Ground-state energy of soft matter on a line with the flat-topped repulsion exp(−(r/3.15)⁶)

Identical classical particles lie on a line at mean density 1, with the pair energy v(r) = exp(−(r/3.15)⁶). They may coincide. Bound e₀, the infimum of the energy per particle e over all periodic configurations, with any cell and any number of particles in it.

Bounds are rounded outwards (lower ones down, upper ones up). Unless stated otherwise, gaps come from the printed bounds.

Poisson summation gives, for any smooth and rapidly falling radial h,
e = [ĥ(0) − h(0)]/2 + ½ Σ n (v − h)(r) + ½ Σ m ĥ(k),
where n is the mean number of partners at distance r, m ≥ 0 is the Bragg intensity at |k| > 0 (1 for each reciprocal vector of a lattice), and transforms use exp(−2πik·x). The first term is Cohn and Kumar's bound if h ≤ v and ĥ ≥ 0. Numerically v̂(0) = 5.8446, and v̂ dips to −0.89 at k = 0.24, so h = v isn't allowed. The evenly spaced crystal has its first Bragg shell at 1.000, and putting that at the dip would take (1.000/0.24) = 4.2 particles per site.

The best trial crystal from a wider scan, and four of its rivals, with each pair on a site costing v(0) = 1. Both v and e use the unrounded r, and e covers all shells, with the tail bounded.
crystal | per site | first three r (n) on other sites | v(r) | e, at most
evenly spaced | 4 | 4 (8), 8 (8), 12 (8) | 0.0151, <10⁻¹², <10⁻¹² | 1.56043
evenly spaced | 5 | 5 (10), 10 (10), 15 (10) | 1.13×10⁻⁷, <10⁻¹², <10⁻¹² | 2.001
evenly spaced | 2 | 2 (4), 4 (4), 6 (4) | 0.937, 0.0151, <10⁻¹² | 2.404
evenly spaced | 3 | 3 (6), 6 (6), 9 (6) | 0.474, <10⁻¹², <10⁻¹² | 2.423
evenly spaced | 1 | 1 (2), 2 (2), 3 (2) | 0.999, 0.937, 0.474 | 2.425

A certificate of degree 3. With x = 0.06πr² and y = πk²/0.06, the transform takes x, x², x³ times e⁻ˣ to 0.5 − y, 0.75 − 3y + y², 1.875 − 11.25y + 7.5y² − y³ times 0.06^(−1/2) e⁻ʸ. So
h = (0.9999 + 0.1209x + 0.1389x² − 0.08538x³) e⁻ˣ has
ĥ = 0.06^(−1/2) (1.0044375 + 0.422925y − 0.50145y² + 0.08538y³) e⁻ʸ.
Interval arithmetic proves h ≤ v and ĥ ≥ 0. It's nearly tight at r = 0 (v = 1.000, h = 0.9999), r = 3.93 (v = 0.02302, h = 0.02298) and k = 0.26 (ĥ = 0.00062). With ĥ(0) = 4.1006 it gives e₀ ≥ 1.550.

Higher degrees, verified in the same way, with the best of five widths. Gaps are relative to the correlation energy, 1.362, by which the upper bound undercuts the 2.922 of uncorrelated particles. The shells (uncertified) are the first with a weight over 0.001 in the relaxed optimum, the cheapest n, m ≥ 0 that obey Poisson's formula to that degree. No configuration need have them.
degree | x/πr² | r (n) | k (m) | lower bound | gap | seconds (for that width)
3 | 0.06 | 0 (2.92), 3.926 (7.92) | 0.256 (2.03) | 1.55076 | 0.71% | 0.03
7 | 0.06 | 0 (2.93), 3.929 (7.86), 7.858 (7.86) | 0.255 (2), 0.509 (2) | 1.55547 | 0.36% | 0.05
15 | 0.15 | 0 (2.93), 3.929 (7.86), 7.857 (7.86) | 0.255 (2), 0.509 (2) | 1.55547 | 0.36% | 0.1
Degrees 27 and 41 gave no better verified bound. So 1.55547 ≤ e₀ ≤ 1.56043.

The gap, from unrounded values, shell by shell in the best trial state:
shell | n or m | share of gap
r = 0 | 3 | under 0.1%
r = 4 | 8 | 40.9%
r = 8 | 8 | 0.2%
k = 0.25 | 2 | 9.0%
k = 0.5 | 2 | 33.9%
k = 0.75 | 2 | 15.6%
Farther shells supply 0.4%.

The last h also proves e₀ ≥ 2.05547ρ − 0.5 at every density ρ. If no two particles are closer than r₀, h ≤ v is only needed beyond it, and degree 41 gives e ≥ 1.55757 for r₀ = 0.05 and e ≥ 1.56376 for r₀ = 0.1. So no configuration that keeps all particles 0.1 apart can reach e₀.